XY star of five spins with a staggered mode

With Pauli matrices X, Y, Z, and no cut-off on the quanta, whose energy is the unit,
H = h + a†a + gV(a + a†), g = 0.2,
h = 0.25(X₁X₂ + Y₁Y₂ + X₁X₃ + Y₁Y₃ + X₁X₄ + Y₁Y₄ + X₁X₅ + Y₁Y₅),
V = Z₁ − Z₂ − Z₃ − Z₄ − Z₅.
Enclose the lowest energy E.

Bounds are rounded outwards (lower ones down, upper ones up). Gaps come from the printed numbers.

h has the lowest level −1.2247. With |A|² = A†A, dropping |a + gV|² leaves h − 0.04V² ≥ −1.630, where
V² = 5 − 2(Z₁Z₂ + Z₁Z₃ + Z₁Z₄ + Z₁Z₅ − Z₂Z₃ − Z₂Z₄ − Z₂Z₅ − Z₃Z₄ − Z₃Z₅ − Z₄Z₅).
The bound ignores the commutators
C = [h, V] = i(X₁Y₂ − Y₁X₂ + X₁Y₃ − Y₁X₃ + X₁Y₄ − Y₁X₄ + X₁Y₅ − Y₁X₅),
D = [V, C] = −4(X₁X₂ + Y₁Y₂ + X₁X₃ + Y₁Y₃ + X₁X₄ + Y₁Y₄ + X₁X₅ + Y₁Y₅),
C†C = 8 − 2(Z₁Z₂ + Z₁Z₃ + Z₁Z₄ + Z₁Z₅ − X₂X₃ − Y₂Y₃ − X₂X₄ − Y₂Y₄ − X₂X₅ − Y₂Y₅ − X₃X₄ − Y₃Y₄ − X₃X₅ − Y₃Y₅ − X₄X₅ − Y₄Y₅).

Eigenstates have ⟨[H, Va]⟩ = ⟨(C − V)a − gV²⟩ = 0. Adding cg times this and its adjoint turns the square into |a + g(1 − c)V − gcC|², and leaves h − g²[(1 + c²)V² − c(1 − c)D + c²C†C]. Its lowest level, a lower bound on E for any c, is at least −1.606 at c = 0.05, −1.592 at 0.1, −1.588 at 0.15, −1.594 at 0.2 and −1.610 at 0.25 (near the best of eleven values tried, 10 ms in all). For c = 0.15 the operator is
h − 0.0409V² + 0.0051D − 0.0009C†C = −0.2117 + 0.2296(X₁X₂ + Y₁Y₂ + X₁X₃ + Y₁Y₃ + X₁X₄ + Y₁Y₄ + X₁X₅ + Y₁Y₅) + 0.0836(Z₁Z₂ + Z₁Z₃ + Z₁Z₄ + Z₁Z₅) − 0.0018(X₂X₃ + Y₂Y₃ + X₂X₄ + Y₂Y₄ + X₂X₅ + Y₂Y₅ + X₃X₄ + Y₃Y₄ + X₃X₅ + Y₃Y₅ + X₄X₅ + Y₄Y₅) − 0.0818(Z₂Z₃ + Z₂Z₄ + Z₂Z₅ + Z₃Z₄ + Z₃Z₅ + Z₄Z₅).

The adiabatic bound works with the coordinate q = (a + a†)/2 instead. The zero-point energy of an oscillator of frequency κ gives a†a ≥ (1 − κ²)q² − (1 − κ)/2, and what is left can be minimized at each q. The lowest level of h + 0.4qV is concave in q, so it lies above its chords, and its slope is at most 2 in size. At q = 0, ±0.2, …, ±1.2 it is at least −1.225, −1.316, −1.53, −1.83, −2.148, −2.481, −2.827. With κ = 0.3 the worst piece is −0.816 − 1.665q + 0.91q² − 0.35, at q ≈ 0.915, so E ≥ −1.928. A finer and wider grid gives −1.926 at κ = 0.3, and a coherent state at q = 0.8 gives E ≤ −1.507.

Ritz gives −1.345 with 1 quantum, −1.478 with 2, −1.5395 with 4 and −1.5434659 with 8. From below, E ≥ x if every 32×32 pivot Fₙ = h + n − x − (n + 1)g²VFₙ₊₁⁻¹V is positive, where a completed square shows Fₙ ≥ n/2 for large n. With that and Ritz at 17 quanta, E is in [−1.5434676, −1.5434675] (50 ms). Relative to the shift from h's level (≈ 0.319) the gaps are 27% (square), 14% (commutator) and 120% (adiabatic).

uncertified means | h | V² | D | C†C
lowest level at c = 0 | −0.90 | 18.19 | 14.42 | 16.00
at c = 0.15 | −0.88 | 18.66 | 14.11 | 16.00
Ritz state, with ⟨a†a⟩ ≈ 0.65 | −0.84 | 18.95 | 13.46 | 16.00

As g varies, with the lower bounds on the left:
g | square | commutator (c) | adiabatic (κ) | E | coherent state
0.05 | −1.238 | −1.233 (0.2) | −1.280 (0.94) | [−1.231, −1.230] | −1.227
0.1 | −1.276 | −1.256 (0.2) | −1.377 (0.75) | [−1.248, −1.247] | −1.235
0.15 | −1.341 | −1.301 (0.15) | −1.599 (0.45) | [−1.278, −1.277] | −1.250
0.2 | −1.630 | −1.588 (0.15) | −1.926 (0.3) | [−1.544, −1.543] | −1.507
0.3 | −2.642 | −2.592 (0.1) | −2.986 (0.1) | [−2.538, −2.537] | −2.514
0.4 | −4.245 | −4.208 (0.05) | −4.639 (0.05) | [−4.163, −4.162] | −4.152